Order of two Bloch levels at X in an orthorhombic lattice with space group Pnna

A particle in the infinite continuum has H = −∇² + V, with

V = −C₁ − 0.6 C₂ + C₃
C₁ = sin x sin z
C₂ = cos x sin y sin z
C₃ = sin x cos y sin 2z

The coordinates are the phases bᵢ·r of the cell's reciprocal basis, so ∇² = ∂x² + 1.5∂y² + 0.5∂z², with energies in units of ħ²b₁²/2m. Reciprocal vectors G = (h, j, l) have integer entries, and |G|² = h² + 1.5j² + 0.5l².

At Bloch vector k = (1/2, 0, 0), sector A is odd under (x, y, z) → (−x + π, −y, z) and (−x + π, y + π, −z + π). Sector B is even under (−x, −y, −z), and odd under (−x, y + π, z + π). Bound their lowest levels, E_A and E_B, and Δ = E_B − E_A.

Bounds are rounded outwards (lower ones down, upper ones up), and each term in a sum's upper bound is rounded up. Percentages and bounds on Δ come from the printed numbers.

Term by term V ≥ −(1×1 + 0.6×1 + 1×1) = −2.6, and subdividing the cell proves V ≥ v = −1.77.

Sector A has symmetrized waves of kinetic energy 0.25, 0.75, 1.75, …, of which eleven are needed.

function | kinetic energy t | mean square
f₁ = cos(x/2) − sin(x/2) | 0.25 | 1
f₂ = cos(x/2) sin z − sin(x/2) sin z | 0.75 | 1/2
f₃ = cos(x/2) cos(y + z) − sin(x/2) cos(y − z) | 2.25 | 1/2
f₄ = sin(x/2) cos(y + z) − cos(x/2) cos(y − z) | 2.25 | 1/2
f₅ = cos(3x/2) sin z + sin(3x/2) sin z | 2.75 | 1/2
f₆ = sin(x/2) sin(y + 2z) + cos(x/2) sin(y − 2z) | 3.75 | 1/2
f₇ = cos(x/2) sin(y + 2z) + sin(x/2) sin(y − 2z) | 3.75 | 1/2
f₈ = cos(3x/2) cos(y + z) + sin(3x/2) cos(y − z) | 4.25 | 1/2
f₉ = sin(3x/2) cos(y + z) + cos(3x/2) cos(y − z) | 4.25 | 1/2
f₁₀ = sin(3x/2) sin(y + 2z) − cos(3x/2) sin(y − 2z) | 5.75 | 1/2
f₁₁ = cos(3x/2) sin(y + 2z) − sin(3x/2) sin(y − 2z) | 5.75 | 1/2

C₁f₁ = −(1/2) f₂ + (1/2) f₅
C₂f₁ = −(1/4) f₃ − (1/4) f₄ − (1/4) f₈ + (1/4) f₉
C₃f₁ = (1/4) f₆ − (1/4) f₇ + (1/4) f₁₀ + (1/4) f₁₁
Vf₁ = 0.5 f₂ + 0.15 f₃ + 0.15 f₄ − 0.5 f₅ + 0.25 f₆ − 0.25 f₇ + 0.15 f₈ − 0.15 f₉ + 0.25 f₁₀ + 0.25 f₁₁

So f₁ has energy θ = 0.25, and squared couplings (after normalization) w₂ = 0.5²/2 = 0.125, w₃ = 0.15²/2 = 0.01125, w₄ = 0.15²/2 = 0.01125, w₅ = 0.5²/2 = 0.125, w₆ = 0.25²/2 = 0.03125, w₇ = 0.25²/2 = 0.03125, w₈ = 0.15²/2 = 0.01125, w₉ = 0.15²/2 = 0.01125, w₁₀ = 0.25²/2 = 0.03125 and w₁₁ = 0.25²/2 = 0.03125. Orthogonal to f₁, H ≥ t + v ≥ 0.75 − 1.77 = −1.02. By the Schur complement, any E below −1.02 with Σ w/(t + v − E) ≤ θ − E is a lower bound. At E = −1.12 the sum is 0.125/0.1 + 0.0225/1.6 + 0.125/2.1 + 0.0625/3.1 + 0.0225/3.6 + 0.0625/5.1 ≤ 1.250 + 0.015 + 0.060 + 0.021 + 0.007 + 0.013 = 1.366, and θ − E = 1.37, so E_A ≥ −1.12. Temple's inequality gives nothing from f₁, since −1.02, the bound on the sector's second level, doesn't exceed θ. V averages 0 in f₂, so f₁ + u f₂ has energy (0.25 + 0.5 u + 0.375 u²)/(1 + 0.5 u²), and u = −0.73 gives E_A ≤ 0.07.

Sector B starts at t = 0.75, 1.75, 2.25, …, of which 15 are needed.

function | t | mean square
g₁ = cos(x/2) cos z | 0.75 | 1/4
g₂ = sin(x/2) sin(y + z) | 2.25 | 1/4
g₃ = sin(x/2) sin(y − z) | 2.25 | 1/4
g₄ = sin(x/2) sin 2z | 2.25 | 1/4
g₅ = cos(x/2) cos(y + 2z) | 3.75 | 1/4
g₆ = cos(x/2) cos(y − 2z) | 3.75 | 1/4
g₇ = sin(3x/2) sin(y + z) | 4.25 | 1/4
g₈ = sin(3x/2) sin(y − z) | 4.25 | 1/4
g₉ = sin(3x/2) sin 2z | 4.25 | 1/4
g₁₀ = cos(3x/2) cos(y + 2z) | 5.75 | 1/4
g₁₁ = cos(3x/2) cos(y − 2z) | 5.75 | 1/4
g₁₂ = sin(x/2) sin(y + 3z) | 6.25 | 1/4
g₁₃ = sin(x/2) sin(y − 3z) | 6.25 | 1/4
g₁₄ = sin(3x/2) sin(y + 3z) | 8.25 | 1/4
g₁₅ = sin(3x/2) sin(y − 3z) | 8.25 | 1/4

C₁g₁ = (1/4) g₄ + (1/4) g₉
C₂g₁ = −(1/8) g₅ + (1/8) g₆ − (1/8) g₁₀ + (1/8) g₁₁
C₃g₁ = (1/8) g₂ − (1/8) g₃ + (1/8) g₇ − (1/8) g₈ + (1/8) g₁₂ − (1/8) g₁₃ + (1/8) g₁₄ − (1/8) g₁₅
Vg₁ = 0.125 g₂ − 0.125 g₃ − 0.25 g₄ + 0.075 g₅ − 0.075 g₆ + 0.125 g₇ − 0.125 g₈ − 0.25 g₉ + 0.075 g₁₀ − 0.075 g₁₁ + 0.125 g₁₂ − 0.125 g₁₃ + 0.125 g₁₄ − 0.125 g₁₅

Here θ = 0.75, and w₂ = 0.125² = 0.015625, w₃ = 0.125² = 0.015625, w₄ = 0.25² = 0.0625, w₅ = 0.075² = 0.005625, w₆ = 0.075² = 0.005625, w₇ = 0.125² = 0.015625, w₈ = 0.125² = 0.015625, w₉ = 0.25² = 0.0625, w₁₀ = 0.075² = 0.005625, w₁₁ = 0.075² = 0.005625, w₁₂ = 0.125² = 0.015625, w₁₃ = 0.125² = 0.015625, w₁₄ = 0.125² = 0.015625 and w₁₅ = 0.125² = 0.015625. E must stay below 1.75 − 1.77 = −0.02. At E = −0.03 the sum is 0.09375/0.51 + 0.01125/2.01 + 0.09375/2.51 + 0.01125/4.01 + 0.03125/4.51 + 0.03125/6.51 ≤ 0.184 + 0.006 + 0.038 + 0.003 + 0.007 + 0.005 = 0.243, and θ − E = 0.78, so E_B ≥ −0.03. Temple fails, as −0.02 ≤ θ. V averages 0 in g₄, so g₁ + u g₄ has energy (0.75 − 0.5 u + 2.25 u²)/(1 + u²), and u = 0.16 gives E_B ≤ 0.71.

So far −0.1 ≤ Δ ≤ 1.83, which leaves the order open. Now let P project on a sector's n functions of least kinetic energy, listed above or not. Ritz's upper bound ignores the rest. Schur's lower bound keeps the couplings to them, but lowers V to −1.77 among them. Aronszajn's lowers W = V + 1.77 ≥ 0 to WP(PWP)⁻¹PW, and also bounds the second level, which Temple's inequality needs.

sector | n | Ritz (upper) | Schur | Aronszajn | Temple | (upper − best lower)/splitting | time
A | 1 | 0.25 | −1.12 | −1.05 | no bound | 193% | 4 ms
A | 3 | 0.07 | −0.18 | −0.15 | −1.36 | 33% | 4 ms
A | 7 | 0.04 | −0.14 | −0.11 | −0.42 | 22% | 4 ms
A | 17 | −0.0415 | −0.0489 | −0.0485 | −0.0914 | 1.0% | 5 ms
A | 41 | −0.04691 | −0.04720 | −0.04719 | −0.05068 | 0.042% | 7 ms
A | 92 | −0.0471558 | −0.0471612 | −0.0471611 | −0.0472787 | 0.00079% | 17 ms
B | 1 | 0.75 | −0.03 | −0.03 | no bound | 116% | 4 ms
B | 5 | 0.684 | 0.569 | 0.587 | −0.077 | 14% | 4 ms
B | 12 | 0.643 | 0.618 | 0.620 | 0.517 | 3.4% | 4 ms
B | 32 | 0.6270 | 0.6256 | 0.6257 | 0.6139 | 0.19% | 7 ms
B | 77 | 0.625890 | 0.625866 | 0.625866 | 0.625447 | 0.0036% | 17 ms
B | 174 | 0.62586841 | 0.62586835 | 0.62586835 | 0.62586677 | 8.9×10⁻⁶% | 60 ms

Hence 0.67302415 ≤ Δ ≤ 0.67302951, and A is lower. Among all the levels at this k (uncertified), E_A is shared by bands 1 and 2 and E_B is shared by bands 3 and 4.

First-order perturbation theory gives Δ = 0.5. Second order gives 0.25 − 0.125/0.5 − 0.0225/2 − 0.125/2.5 − 0.0625/3.5 − 0.0225/4 − 0.0625/5.5 ≈ −0.096 for A, which is provably too low, by about 7.3% of |Δ|. For B it gives 0.75 − 0.09375/1.5 − 0.01125/3 − 0.09375/3.5 − 0.01125/5 − 0.03125/5.5 − 0.03125/7.5 ≈ 0.645, which is provably too high, by about 2.8% of |Δ|.

Against E_A ≈ −0.0472, at n = 7 the Ritz value, 0.0353, is 0.0825 too high and the Schur bound, −0.1310, is 0.0838 too low. The omitted part of the state has mean kinetic energy 3.5 and mean potential −0.2 (uncertified), where the bound assumes −1.77. Giving every omitted function the least of their kinetic energies, 2.75, makes the Schur bound −0.2172, which multiplies its error by 2.0. Using the floor −2.6 instead makes the Schur bound −0.3149, which multiplies its error by 3.2.